Certified correlations of a spin-(1, ½, 1, 1) Heisenberg branched chain with four sites and three pendant spins per cell

Each cell n ∈ ℤ has spins aₙ, bₙ, cₙ and dₙ of lengths 1, ½, 1 and 1 (ħ = 1), and

H = Σₙ [aₙ·bₙ + bₙ·cₙ + bₙ·dₙ + bₙ·bₙ₊₁].

Bound the mean of O = aₙ·bₙ, averaged over n, in every ground state, and then other correlations.

Bounds, including those on probabilities, are rounded outwards (lower ones down, upper ones up). Widths and probabilities come from the printed bounds.

The spectrum of O runs from −1 to 0.5. A matrix-product state of bond dimension χ = 48 has energy at most U = −2.1868 per cell. A ground state of H is a trial state for H + tΣₙO, so if that operator's energy is at least L(t), then t⟨O⟩ ≥ L(t) − U.

For t = 1, that operator is the sum of the translates of

K = 2 a₁·b₁ + b₁·c₁ + b₁·d₁ + b₁·b₂.

The cluster also holds a₂, which this operator leaves free but the sectors count. The lowest sectors of K begin at −(3 + 4√5)/4 ≈ −2.9861 for total spin 2, −(3 + 4√5)/4 ≈ −2.9861 for 3 and −(3 + 4√5)/4 ≈ −2.9861 for 4. So ⟨O⟩ ≥ (−2.987 + 2.1868)/1 ≥ −0.801.

For t = −1, take

K = b₁·c₁ + b₁·d₁ + b₁·b₂.

The cluster also holds a₂, which this operator leaves free but the sectors count. The lowest sectors of K begin at −1.75 for total spin 1, −1.75 for 2 and −1.75 for 3. So ⟨O⟩ ≤ (−1.75 + 2.1868)/(−1) ≤ −0.436.

Averaged over translations, any state's density matrix on the consecutive sites a₁, b₁, c₁, d₁, a₂, b₂, c₂, d₂ (written a₁…d₂) has equal marginals on its first and last four spins. Minimizing the energy over all such matrices, at round values of t picked with hindsight from the optimization below, gives:

t | L(t) | ⟨O⟩
−1 | −1.751 | ≤ −0.435
−0.5 | −1.958 | ≤ −0.457
−0.2 | −2.1258 | ≤ −0.305
0.5 | −2.595 | ≥ −0.817
1 | −2.979 | ≥ −0.793
2 | −3.821 | ≥ −0.818

With t optimized for each side, and shown rounded, the interval closes as follows. Each row rests on separate certificates, which are not printed. At infinite t, H drops out, which leaves a bound on O alone, such as an end of its spectrum. Widths are fractions of the operator's spectral range.

best cluster tried of each length, by L(0) | L(0) | best t (lower, upper) | ⟨O⟩ | width | time
b₁…b₂ | −2.653 | ∞, −1.0 | −1 to −0.436 | 38% | 0.07 s
a₁…b₂ | −2.25001 | 0.94, −0.647 | −0.792 to −0.458 | 22% | 0.2 s
a₁…c₂ | −2.25001 | 0.94, −0.66 | −0.792 to −0.465 | 22% | 0.4 s
a₁…d₂ | −2.25001 | 0.94, −0.677 | −0.792 to −0.469 | 22% | 1 s

Without any U, a₁…d₂ allows −1 to 0.5; with U = −1.74999 (χ = 1), −0.972 to 0.001; with U = −2.171 (χ = 2), −0.807 to −0.447; with U = −2.1776 (χ = 4), −0.801 to −0.456.

The same method bounds other means. The last two columns, from the density matrix that gives L(0) and from the trial state, are uncertified.

operator | spectral range | proved on a₁…d₂ | width | at L(0) | trial state
aₙ·bₙ | 1.5 | −0.792 to −0.469 | 22% | −0.643 | −0.654
bₙ·bₙ₊₁ | 1 | −0.451 to −0.187 | 26% | −0.321 | −0.225
cₙ·dₙ | 3 | 0.747 to 1 | 8.4% | 1.000 | 1.000
(cₙ·dₙ)² | 3 | 1 to 1.190 | 6.3% | 1.000 | 1.000
dₙ·aₙ₊₁ | 3 | −1.632 to −0.503 | 38% | −1.286 | −1.066
(dₙ·aₙ₊₁)² | 3 | 1.473 to 2.999 | 51% | 2.333 | 2.067
dₙ·bₙ₊₁ | 1.5 | 0.311 to 0.5 | 13% | 0.500 | 0.432
aₙ·aₙ₊₁ | 3 | −1.714 to −0.409 | 44% | −1.286 | −1.066

These averages over n have consequences. The spins aₙ and bₙ add up to ½ with mean probability 64.6 to 86.2%.